Two-sided bounds on the four lowest S levels of charges −2, −1, +3 with masses 1, 1, ∞

Particles 1, 2 and 3 have charges −2, −1, +3 and masses 1, 1, ∞, and move in continuous space. With ħ = 1,
H = p₁²/2 + p₂²/2 − 6/r₁ − 3/r₂ + 2/r₁₂,
where r₁ and r₂ are measured from particle 3.
The S sector has L = 0 and even parity. Its continuum starts at E∞ = −18, the 1s energy of the pair (1, 3). Enclose its lowest levels E₁ ≤ E₂ ≤ E₃ ≤ E₄, relative to the binding energies Bₖ = E∞ − Eₖ.

Bounds and the final ranges are rounded outwards (lower ends down, upper ends up). Gaps, shortfalls and percentages in the text come from the printed numbers, unless stated otherwise.

Dropping the repulsion. Removing the positive term 2/r₁₂ lowers every level and leaves the hydrogenic energies −18/n₁² − 4.5/n₂², of which those with both particles above 1s lie in the continuum. So E₁ ≥ −22.5000 (1s1s), E₂ ≥ −19.1250 (1s2s), E₃ ≥ −18.5000 (1s3s), E₄ ≥ −18.2813 (1s4s) and E₅ ≥ −18.1800 (1s5s). Particle 1's orbital is named first. The radial functions begin 1s ∝ exp(−6r₁), 1s ∝ exp(−3r₂), 2s ∝ (1 − 1.5r₂) exp(−1.5r₂), 3s ∝ (1 − 2r₂ + (2/3)r₂²) exp(−r₂) and 4s ∝ (1 − 2.25r₂ + 1.125r₂² − 0.141r₂³) exp(−0.75r₂).

Bazley's projection. Part of the repulsion can be put back: summed over the lowest j of these states, Cauchy–Schwarz gives 1/r₁₂ ≥ Σ |m⟩(D⁻¹)ₘₙ⟨n| with Dₘₙ = ⟨m|r₁₂|n⟩. For 1s1s, 1s2s, 1s3s and 1s4s,
D ≈ [0.571, −0.173, −0.0745, −0.0449; −0.173, 2.02, −0.612, −0.259; −0.0745, −0.612, 4.51, −1.26; −0.0449, −0.259, −1.26, 8.01],
2D⁻¹ ≈ [3.63, 0.354, 0.122, 0.0511; 0.354, 1.08, 0.170, 0.0637; 0.122, 0.170, 0.492, 0.0836; 0.0511, 0.0637, 0.0836, 0.265],
whose diagonal keeps 74%, 79%, 78% and 74% of their mean repulsions 4.89, 1.37, 0.629 and 0.359. Adding such a matrix, unrounded, to the j energies and diagonalizing gives the bounds below, for some of the j tried. States left out keep their energies, and are named in brackets where they set a bound.
j | up to | E₁ ≥ | E₂ ≥ | E₃ ≥ | E₄ ≥ | E₅ ≥
1 | 1s1s | −19.1250 (1s2s) | −18.9973 | −18.5000 (1s3s) | −18.2813 (1s4s) | −18.1800 (1s5s)
2 | 1s2s | −19.0093 | −18.5000 (1s3s) | −18.2813 (1s4s) | −18.1800 (1s5s) | −18.1250 (1s6s)
4 | 1s4s | −19.0051 | −18.1800 (1s5s) | −18.1687 | −18.1250 (1s6s) | −18.0919 (1s7s)
5 | 1s5s | −19.0043 | −18.1687 | −18.1250 (1s6s) | −18.0919 (1s7s) | −18.0704 (1s8s)
6 | 1s6s | −19.0039 | −18.1687 | −18.0919 (1s7s) | −18.0704 (1s8s) | −18.0674
10 | 1s10s | −19.0032 | −18.1687 | −18.0674 | −18.0372 (1s11s) | −18.0361
11 | 1s11s | −19.0032 | −18.1687 | −18.0674 | −18.0361 | −18.0313 (1s12s)
12 | 1s12s | −19.0031 | −18.1687 | −18.0674 | −18.0361 | −18.0267 (1s13s)
13 | 1s13s | −19.0031 | −18.1687 | −18.0674 | −18.0361 | −18.0230 (1s14s)
14 | 1s14s | −19.0030 | −18.1687 | −18.0674 | −18.0361 | −18.0224
16 | 1s16s | −19.0030 | −18.1687 | −18.0674 | −18.0361 | −18.0224

Temple and Lehmann. Take the bound on E₅ as ρ = −18.0224. No level lies between E₄ and ρ, so (H − E₄)(H + 18.0224) ≥ 0. Any ψ with ⟨H⟩ < −18.0224 and variance σ² then gives E₄ ≥ ⟨H⟩ − σ²/(−18.0224 − ⟨H⟩). Temple's bound uses the fourth Rayleigh–Ritz function, and Lehmann's the function that maximizes the right-hand side, among
ψ = P(Ω) exp(−6r₁ − 0.15r₂) + P(Ω − 2) exp(−6r₁ − 0.95r₂) + P(Ω − 1) exp(−6.9r₁ − 6.9r₂),
where each P(n) is any polynomial of degree n in r₁, r₂, r₁₂ (absent for n < 0). For φ = exp(−6r₁ − 0.15r₂), with θᵢ the angle at particle i,
Hφ/φ ≈ −18.011 − 2.85/r₂ + 2/r₁₂,
[H, r₁₂]φ/φ ≈ −2/r₁₂ + 6 cos θ₁ + 0.15 cos θ₂,
so a factor 1 + r₁₂ cancels φ's pole at r₁₂ = 0. The table gives the Ritz upper bound, that function's variance, the two lower bounds, and the gap from Lehmann to Ritz.
Ω | terms | Ritz | σ² | Temple | Lehmann | gap/B₄ | seconds
1 | 5 | −0.075 | 110 | – | – | – | 0.01
2 | 15 | −18.02969 | 0.00996 | −19.4 | −18.047 | 0.52 | 0.02
3 | 34 | −18.03268 | 0.00345 | −18.37 | −18.0383 | 0.17 | 0.05
4 | 65 | −18.03327 | 6.817e-4 | −18.096 | −18.0359 | 0.079 | 0.2
5 | 111 | −18.03332 | 6.07e-5 | −18.0389 | −18.0345 | 0.035 | 0.5
6 | 175 | −18.033328 | 1.01e-5 | −18.03426 | −18.03356 | 0.0070 | 2
7 | 260 | −18.033328 | 1.45e-6 | −18.03347 | −18.033391 | 0.0019 | 4
Up to Ω = 1 the Ritz value exceeds −18.0224, so no lower bound is given. Interval arithmetic certifies −18.033391 ≤ E₄ ≤ −18.033328, and the upper bound gives the scale B₄ ≈ 0.03333.

A certificate of 11 terms:
ψ = (1 − 0.74r₂ + 0.13r₂² − 0.0059r₂³ − 0.0000016r₂r₁₂²) exp(−6r₁ − 0.15r₂) + (−0.62) exp(−6r₁ − 0.95r₂) + (0.35 + 0.4r₁₂ + 5r₂r₁₂ + 2.9r₁r₁₂ − 1.3r₁₂²) exp(−6.9r₁ − 6.9r₂)
has ⟨H⟩ ≈ −18.02715 and σ² ≈ 5.52e-5. Subtracting 5.52e-5/0.00475 gives E₄ ≥ −18.0388, which is 0.16 B₄ short of the upper bound. Refitting without each term in turn, with unrounded coefficients, multiplies the shortfall by 1.1, 1.3, 1.8, 2.7, 1.0, 1.0, 1.1, 1.0, 1.0, 1.0, 1.0. With so few terms the bound is still weaker than Bazley's −18.0361.

What mattered for E₄. With the space at Ω = 5 restricted in one way at a time, the unrounded bounds lie this far from the unrounded Ritz value at Ω = 7, in units of B₄:
restriction | terms | Ritz above | Lehmann below
full space | 111 | 7.3e-5 | 0.032
without exp(−6r₁ − 0.95r₂) | 91 | 0.077 | 0.076
without exp(−6.9r₁ − 6.9r₂) | 76 | 0.0048 | 0.083
no r₁₂ in P | 46 | 0.0085 | 0.084
even powers of r₁₂ in P | 69 | 8.7e-4 | 0.083
P linear in r₁₂ | 77 | 1.9e-4 | 0.079
P quadratic in r₁₂ | 96 | 7.7e-5 | 0.053
exact cusps for each exponential | 68 | 0.020 | 0.12

Level 3. The lower bound on E₄, rounded down, now serves as ρ = −18.0334, with
ψ = P(Ω) exp(−6r₁ − 0.26r₂) + P(Ω − 2) exp(−6r₁ − 1.2r₂) + P(Ω − 1) exp(−6.9r₁ − 6.9r₂). Its first term has Hφ/φ ≈ −18.0338 − 2.74/r₂ + 2/r₁₂.
Ω | terms | Ritz | σ² | Temple | Lehmann | gap/B₃ | seconds
1 | 5 | −5.680 | 933 | – | – | – | 0.01
2 | 15 | −18.0574 | 0.0675 | −20.9 | −18.078 | 0.34 | 0.02
3 | 34 | −18.06035 | 0.00883 | −18.39 | −18.06101 | 0.011 | 0.06
4 | 65 | −18.06056 | 0.00120 | −18.105 | −18.06076 | 0.0033 | 0.2
5 | 111 | −18.06057 | 6.46e-5 | −18.0630 | −18.06073 | 0.0026 | 0.5
6 | 175 | −18.060577 | 1.06e-5 | −18.06097 | −18.060663 | 0.0014 | 2
7 | 260 | −18.060577 | 2.86e-6 | −18.06069 | −18.060621 | 7.3e-4 | 4
Up to Ω = 1 the Ritz value exceeds −18.0334, so no lower bound is given. At Ω = 2, by the unrounded values, Lehmann gives up about 1.4e-4 in ⟨H⟩ to cut σ² from 0.0675 to 4.89e-4. So −18.060621 ≤ E₃ ≤ −18.060577, and the upper bound gives the scale B₃ ≈ 0.06058.

A certificate of 10 terms:
ψ = (1 − 0.58r₂ + 0.12r₂² + 0.00019r₂r₁₂ − 0.0075r₂³ − 0.000021r₂²r₁₂) exp(−6r₁ − 0.26r₂) + (−0.99 − 0.39r₂ − 0.003r₁₂) exp(−6r₁ − 1.2r₂) + (−0.0095) exp(−6.9r₁ − 6.9r₂)
has ⟨H⟩ ≈ −18.042259 and σ² ≈ 1.672e-4. Subtracting 1.672e-4/0.008859 gives E₃ ≥ −18.06114, which is 0.0093 B₃ short of the upper bound. Refitted without each term in turn, the shortfall grows by factors of 3.7, 5.5, 11, 1.1, 23, 1.2, 3.8, 2.1, 1.0, 1.1.

Uncertified moments of three trial functions for E₃, where a cusp is the mean logarithmic slope of ψ at contact:
function | Ritz, Ω = 2 | Lehmann, Ω = 2 | Ritz, Ω = 7
⟨r₁⟩ | 0.2500 | 0.2500 | 0.2501
⟨r₂⟩ | 14.65 | 16.62 | 12.39
⟨r₁₂⟩ | 14.65 | 16.62 | 12.39
⟨1/r₁₂⟩ | 0.1089 | 0.06620 | 0.1189
cusp in r₁ (Kato's value: −6) | −6.000 | −6.000 | −6.000
cusp in r₂ (Kato's value: −3) | −4.660 | −3.054 | −2.997
cusp in r₁₂ (Kato's value: 1) | 0.847 | 0.521 | 0.992

Level 2. The lower bound on E₃, rounded down, now serves as ρ = −18.0607, with
ψ = P(Ω) exp(−6r₁ − 0.38r₂) + P(Ω − 1) exp(−6.9r₁ − 6.9r₂). Its first term has Hφ/φ ≈ −18.0722 − 2.62/r₂ + 2/r₁₂.
Ω | terms | Ritz | σ² | Temple | Lehmann | gap/B₂ | seconds
1 | 5 | −18.1197 | 0.110 | −20.0 | −18.28 | 1.1 | 0.01
2 | 14 | −18.1358 | 0.130 | −19.9 | −18.159 | 0.16 | 0.02
3 | 30 | −18.1413 | 0.0514 | −18.78 | −18.1435 | 0.015 | 0.05
4 | 55 | −18.14246 | 0.0125 | −18.30 | −18.14320 | 0.0052 | 0.2
5 | 91 | −18.14263 | 0.00236 | −18.172 | −18.14310 | 0.0033 | 0.4
6 | 140 | −18.14266 | 4.36e-4 | −18.1480 | −18.14299 | 0.0023 | 1
7 | 204 | −18.142669 | 8.15e-5 | −18.14367 | −18.14281 | 9.9e-4 | 3
8 | 285 | −18.142670 | 1.725e-5 | −18.14289 | −18.142718 | 3.4e-4 | 5
At Ω = 2, by the unrounded values, Lehmann gives up about 0.044 in ⟨H⟩ to cut σ² from 0.130 to 0.00206. So −18.142718 ≤ E₂ ≤ −18.142670, and the upper bound gives the scale B₂ ≈ 0.1427.

A certificate of 9 terms:
ψ = (1 − 2.8r₂ + 0.33r₁r₂ − 0.33r₁r₁₂ + 0.29r₂³ − 0.11r₁r₂² + 0.11r₁r₂r₁₂) exp(−6r₁ − 0.38r₂) + (−0.71 − 3r₂) exp(−6.9r₁ − 6.9r₂)
has ⟨H⟩ ≈ −18.07803 and σ² ≈ 0.001142. Subtracting 0.001142/0.01733 gives E₂ ≥ −18.1440, which is 0.0093 B₂ short of the upper bound. Refitted without each term in turn, the shortfall grows by factors of 1.5, 5.2, 1.2, 1.2, 99, 1.5, 1.5, 1.2, 1.1.

Where the slack in E₂ is. By quadrature, each range of the larger distance holds these shares of the Ritz function's probability and variance:
max(r₁, r₂) | probability at Ω = 5 | σ² at Ω = 2 | σ² at Ω = 5
below 0.08 | < 0.1% | 21.7% | 39.5%
0.08 to 0.7 | 2.5% | 71.2% | 48.1%
0.7 to 5 | 46.7% | 6.2% | 10.4%
5 to 10 | 47.9% | 0.5% | 0.5%
above 10 | 2.9% | 0.4% | 1.5%

Level 1. The lower bound on E₂, rounded down, now serves as ρ = −18.143, with
ψ = P(Ω) exp(−6r₁ − 1.7r₂) + P(Ω − 1) exp(−10r₁ − 10r₂). Its first term has Hφ/φ ≈ −19.445 − 1.3/r₂ + 2/r₁₂.
Ω | terms | Ritz | σ² | Temple | Lehmann | gap/B₁ | seconds
0 | 1 | −18.54 | 5.62 | −33 | −33 | 22 | 0.01
1 | 5 | −18.63 | 1.99 | −22.8 | −21.8 | 4.8 | 0.01
2 | 14 | −18.66 | 0.585 | −19.8 | −19.04 | 0.57 | 0.02
3 | 30 | −18.665 | 0.136 | −18.93 | −18.755 | 0.13 | 0.05
4 | 55 | −18.6666 | 0.0217 | −18.709 | −18.678 | 0.017 | 0.2
6 | 140 | −18.66673 | 3.44e-4 | −18.66739 | −18.66688 | 2.2e-4 | 1
8 | 285 | −18.6667318 | 9.40e-6 | −18.666750 | −18.6667382 | 9.6e-6 | 4
At Ω = 2, by the unrounded values, Lehmann gives up about 0.081 in ⟨H⟩ to cut σ² from 0.585 to 0.197. So −18.6667382 ≤ E₁ ≤ −18.6667318, and the upper bound gives the scale B₁ ≈ 0.6667.

A certificate of 8 terms:
ψ = (1 − r₂ + 0.65r₁₂ + 1.3r₂² − 0.39r₁r₂ + 0.39r₁r₁₂ − 0.44r₁₂² + 0.089r₁₂³) exp(−6r₁ − 1.7r₂)
has ⟨H⟩ ≈ −18.547 and σ² ≈ 0.192. Subtracting 0.192/0.404 gives E₁ ≥ −19.03, which is 0.54 B₁ short of the upper bound. Refitted without each term in turn, the shortfall grows by factors of 6.9, 2.7, 3.1, 8.6, 1.3, 1.3, 2.0, 1.5. With so few terms the bound is still weaker than Bazley's −19.0030.

Lehmann's bound on E₁ at Ω = 4, with other proved values of ρ, each rounded down, and its shortfall from the upper bound −18.6667318:
level that ρ bounds, and how | ρ | E₁ ≥ | shortfall/B₁
E₂, Bazley, j = 2 | −18.5 | −18.704 | 0.056
E₂, Bazley, j = 16 | −18.169 | −18.679 | 0.018
E₂, as above | −18.143 | −18.678 | 0.017

Bazley's slack. At j = 16, with an eigenvector of about 0.938 1s1s − 0.340 1s2s − 0.061 1s3s − 0.028 1s4s + …, the bound E₁ ≥ −19.0030 falls short of the best upper bound by 0.50 B₁. By the unrounded bounds, adding the single state 2s2s recovers 0.047% of the shortfall, 2p2p 2.2%, 2s3s 0.0062%, 2p3p 0.18%, 3s2s 0.0069% and 3p2p 0.29%. These gains needn't add, and these states together recover 3.5%.

What follows. Far out, particle 2 feels −1/r, so B = 0.5/ν² defines an effective quantum number ν. The last 3 columns show how far each lower bound falls short of the best upper one, divided by that level's scale.
k | Bₖ | ν | no repulsion | Bazley | Lehmann
1 | 0.6667318 to 0.6667382 | 0.865 to 0.866 | 5.7 | 0.50 | 9.6e-6
2 | 0.142670 to 0.142718 | 1.871 to 1.873 | 6.9 | 0.18 | 3.4e-4
3 | 0.060577 to 0.060621 | 2.871 to 2.873 | 7.3 | 0.11 | 7.3e-4
4 | 0.033328 to 0.033391 | 3.869 to 3.874 | 7.4 | 0.083 | 0.0019